Bounds on the charge gap of a C₁₂H₁₂ non-Kekulé diradical with one pentagon in the Hubbard model

The molecule is C₁₂H₁₂, with the SMILES [CH2]C(=C)C1=CC(=C)C=C1C([CH2])=C. Its 12 carbons, numbered in that order, have one π orbital each, and the 12 bonds are 1–2–3, 4–5–6–7, 8–9–10–11, 2–4, 4–9, 6–8 and 10–12. The Hamiltonian is H = −t Σ hᵢⱼ + U Σ nᵢ↑nᵢ↓, where hᵢⱼ = Σσ (c†ᵢσ cⱼσ + h.c.) hops along a bond. Here t = 1 and U = 2, so energies are in units of t.

E(N) is the lowest energy of this finite lattice model with N π electrons and any spin. We bound Δ = E(13) + E(11) − 2E(12), the model's ionization energy less its electron affinity.

Bounds are rounded outwards (lower ones down, upper ones up, after a tiny safety margin that can shift even round values). Differences and percentages come from the printed numbers.

The Hückel levels are −2.3821, −1.6751, −1.6012, −0.7399, −0.5392, 0 (twice), 0.2362, 1, 1.5446, 1.9424 and 2.2143, so 12 free electrons leave an open shell, with two in the two orbitals at 0.

energy | N = 11 | N = 12 | N = 13 | second difference
free electrons | −13.8750 | −13.8750 | −13.8750 | 0.0000
least interaction energy | 0 | 0 | 2 | 2
best determinant found (upper bounds) | −9.134 | −8.571 | −7.490 | 0.518
Lanczos vector (upper bounds) | −9.757 | −9.261 | −8.043 | 0.722

The Lanczos vectors have spins 1/2, 0 and 3/2. To prove Δ > 0, lower bounds on E(11) and E(13) must add up to more than 2×(−9.261) = −18.522. For each N we minimize ⟨H⟩ over moments for which ⟨A†B⟩ is a positive semidefinite matrix and ⟨A†(Σnᵢ − N)⟩ = 0, averaging over the eight permutations of the atoms that preserve H, and verify the dual solution in interval arithmetic. For N = 11 and 13 every multiplet has a member with total Sᶻ = ½, so that is fixed too. Rung 0 draws A and B from 1, cᵢσ, nᵢ, nᵢ↑nᵢ↓, cᵢ↑cᵢ↓ and the spins Sᵢ, and each later rung adds a family, all together with adjoints, spin-rotated images and i ↔ j.

rung | added | most moments | seconds | E(11) ≥ | E(12) ≥ | E(13) ≥ | Δ ≥ | Δ ≤
0 | – | 341 | 0.5 | −13.790 | −13.746 | −11.777 | −7.045 | 9.692
1 | nᵢ↓cᵢ↑ on the 12 atoms | 487 | 0.7 | −10.673 | −10.037 | −8.813 | −0.964 | 2.274
2 | Sᶻᵢcⱼ↑ + S⁻ᵢcⱼ↓ on the 12 bonds | 1017 | 3.4 | −10.229 | −9.563 | −8.386 | −0.093 | 1.326
3 | Sᶻᵢcₖ↑ + S⁻ᵢcₖ↓ on the 17 pairs i, k two bonds apart | 2346 | 26 | −10.043 | −9.380 | −8.202 | 0.277 | 0.960
4 | nᵢcⱼ↑ on the 12 bonds | 3500 | 81 | −10.016 | −9.372 | −8.185 | 0.321 | 0.944

Rung 3 is the first to prove Δ > 0. By the last, 12 electrons are favoured over both 11 and 13 for every chemical potential between −9.261 + 10.016 = 0.755 and −8.185 + 9.261 = 1.076. The last brackets on the three energies are 0.259, 0.111 and 0.142 wide, which makes that on Δ 0.623 wide, or 86% of the trial states' |Δ|.

Rung 3 gives these bounds when it is told less about the sector.

rung 3 with | E(11) ≥ | E(12) ≥ | E(13) ≥ | Δ ≥ | Δ ≤
no condition on Sᶻ | −10.047 | −9.380 | −8.204 | 0.271 | 0.960
only ⟨Σnᵢ⟩ = N | −10.047 | −9.380 | −8.204 | 0.271 | 0.960

These are some of the last rung's uncertified moments, with the symmetry-averaged trial states' in brackets.

moment | N = 11 | N = 12 | N = 13
⟨n₁⟩ | 0.887 (0.815) | 0.998 (1.001) | 1.050 (1.029)
⟨n₂⟩ | 0.930 (0.924) | 0.996 (0.998) | 1.035 (1.017)
⟨n₄⟩ | 0.960 (1.013) | 1.021 (1.019) | 1.122 (1.147)
⟨n₅⟩ | 0.934 (1.016) | 1.037 (1.045) | 1.151 (1.165)
⟨n₆⟩ | 0.953 (0.972) | 0.987 (0.982) | 1.100 (1.123)
⟨n₇⟩ | 0.850 (0.860) | 0.915 (0.890) | 1.085 (1.103)
Σ⟨nᵢ↑nᵢ↓⟩ | 1.374 (1.601) | 1.765 (1.838) | 2.351 (2.426)

For other values of U rung 3 gives:

U | E(11) | E(12) | E(13) | Δ ≥ | trial Δ | Δ ≤
1 | [−11.663, −11.582] | [−11.373, −11.329] | [−10.737, −10.648] | 0.258 | 0.428 | 0.516
4 | [−8.001, −7.491] | [−6.608, −6.386] | [−4.128, −3.790] | 0.643 | 1.491 | 1.935
8 | [−6.034, −5.340] | [−3.860, −3.665] | [1.914, 2.450] | 3.210 | 4.440 | 4.830
16 | [−4.636, −3.913] | [−2.003, −1.910] | [11.364, 11.965] | 10.548 | 11.872 | 12.058